Two bosons and an impurity in a one-dimensional trap

Two identical bosons A of mass 6 and an atom B of mass 1 move on a continuous line, each in a harmonic trap with ħ = ω = 1. Pairs repel by gδ(x − x′), with g(AA) = 1 and g(AB) = 5. E is the lowest level of odd parity of the internal motion, without the centre of mass's ½.

Bounds are rounded outwards (lower ones down, upper ones up). Gaps come from the printed numbers.

In mass-scaled coordinates this is a plane oscillator, where a pair of reduced mass μ makes a δ line of strength γ = g√μ: 1√3 = 1.7321 for AA and 5√(6/7) = 4.6291 for AB. Each ordering fills a wedge of angle φ, with cos²φ = 3 × (6/7)/6² = 1/14 (74.50°) for AAB and cos²φ = (6/7) × (6/7)/1² = 36/49 (31.00°) for ABA. Free levels are 2, 4, 4, 6, 6, 6, 8, 8, …, and hard cores on all three pairs give 1 + 180°/74.50° in AAB, so 2 ≤ E ≤ 3.417.

In the free state with (1, 0) quanta along and across AA, √π V = 1.7321 + 2 × 4.6291 × 1/14 ≈ 2.393, so first order estimates 2 + 2.393/√π = 3.350.

Weinstein weakens each line by letting it act on only n Hermite modes. With G their free resolvent, each negative eigenvalue of 1/γ + G(ε) is a level lifted above ε. Take ε = 2.74 and the mode x exp(−x²/2), which leaves 1.24 for the motion across. On one line G = Γ(−0.37)/2Γ(0.13) = −0.2662. Between lines whose directions differ by θ, √π G = Σⱼ C(2j, j) 4⁻ʲ cos²ʲ⁻¹θ (cos²θ − 2j sin²θ)/(2j + 2 − ε):
AA and AB, θ = 74.50°: √(1/14) × [−1/0.74 − (25/28)/1.26 − (153/1568)/3.26 − (55/6272)/5.26 − 0.000733/7.26 + …], so the whole series gives G = −0.3154
AB and the other AB, θ = 180° − 31.00°: −√(36/49) × [−1/0.74 + (5/49)/1.26 − (216/2401)/3.26 − (2430/16807)/5.26 − 0.150/7.26 + …], so G = 0.6755.
On AA and the normalized sum of the AB modes (whose coupling to AA gains √2), 1/γ + G = [[0.5774 − 0.2662, −0.4460], [−0.4460, 0.2160 − 0.2662 + 0.6755]], with eigenvalues −0.0046 and 0.941. Of one free level under 2.74, none can stay, so E ≥ 2.74. At 2.79, [[0.370, −0.434], [−0.434, 0.642]] lifts zero of one, too few.

Rayleigh–Ritz with polynomials in each wedge's polar coordinates gives upper bounds. Gaps are relative to the shift from 2, about 0.748.
n | trial functions | lower | upper | gap | time
1 | 4 | 2.74 | 2.91 | 23% | 40 ms
2 | 12 | 2.7472 | 2.7496 | 0.32% | 50 ms
4 | 40 | 2.747640 | 2.747718 | 0.010% | 70 ms
8 | 84 | 2.747701 | 2.747714 | 0.0017% | 90 ms
16 | 180 | 2.7477114 | 2.7477137 | 0.00031% | 0.21 s
32 | 288 | 2.74771322 | 2.74771367 | 6.0×10⁻⁵% | 0.68 s
So 2.74771322 ≤ E ≤ 2.74771367. Eight modes give 2.129 without AA (whose trial ⟨V⟩ is 0.330) and 2.544 without AB (whose trial ⟨V⟩ is 0.064).

The same methods enclose the other low levels of this symmetry.
level | free | bounds (lower at n = 8) | all cores hard
second | 4 | [4.663543, 4.663580] | 3 + 180°/74.50° ≈ 5.416 in AAB
third | 4 | [4.996329, 4.996333] | 1 + 360°/74.50° ≈ 5.832 in AAB
fourth | 6 | [6.606449, 6.606521] | 5 + 180°/74.50° ≈ 7.416 in AAB
fifth | 6 | [6.947238, 6.947252] | 3 + 360°/74.50° ≈ 7.832 in AAB
sixth | 6 | [7.272463, 7.272473] | 1 + 540°/74.50° ≈ 8.248 in AAB

Scaling all couplings:
g(AA), g(AB) | lower at n = 16 | upper
0.1, 0.5 | 2.1253772 | 2.1253773
0.5, 2.5 | 2.4856441 | 2.4856449
2, 10 | 3.0032061 | 3.0032110
10, 50 | 3.320431 | 3.320443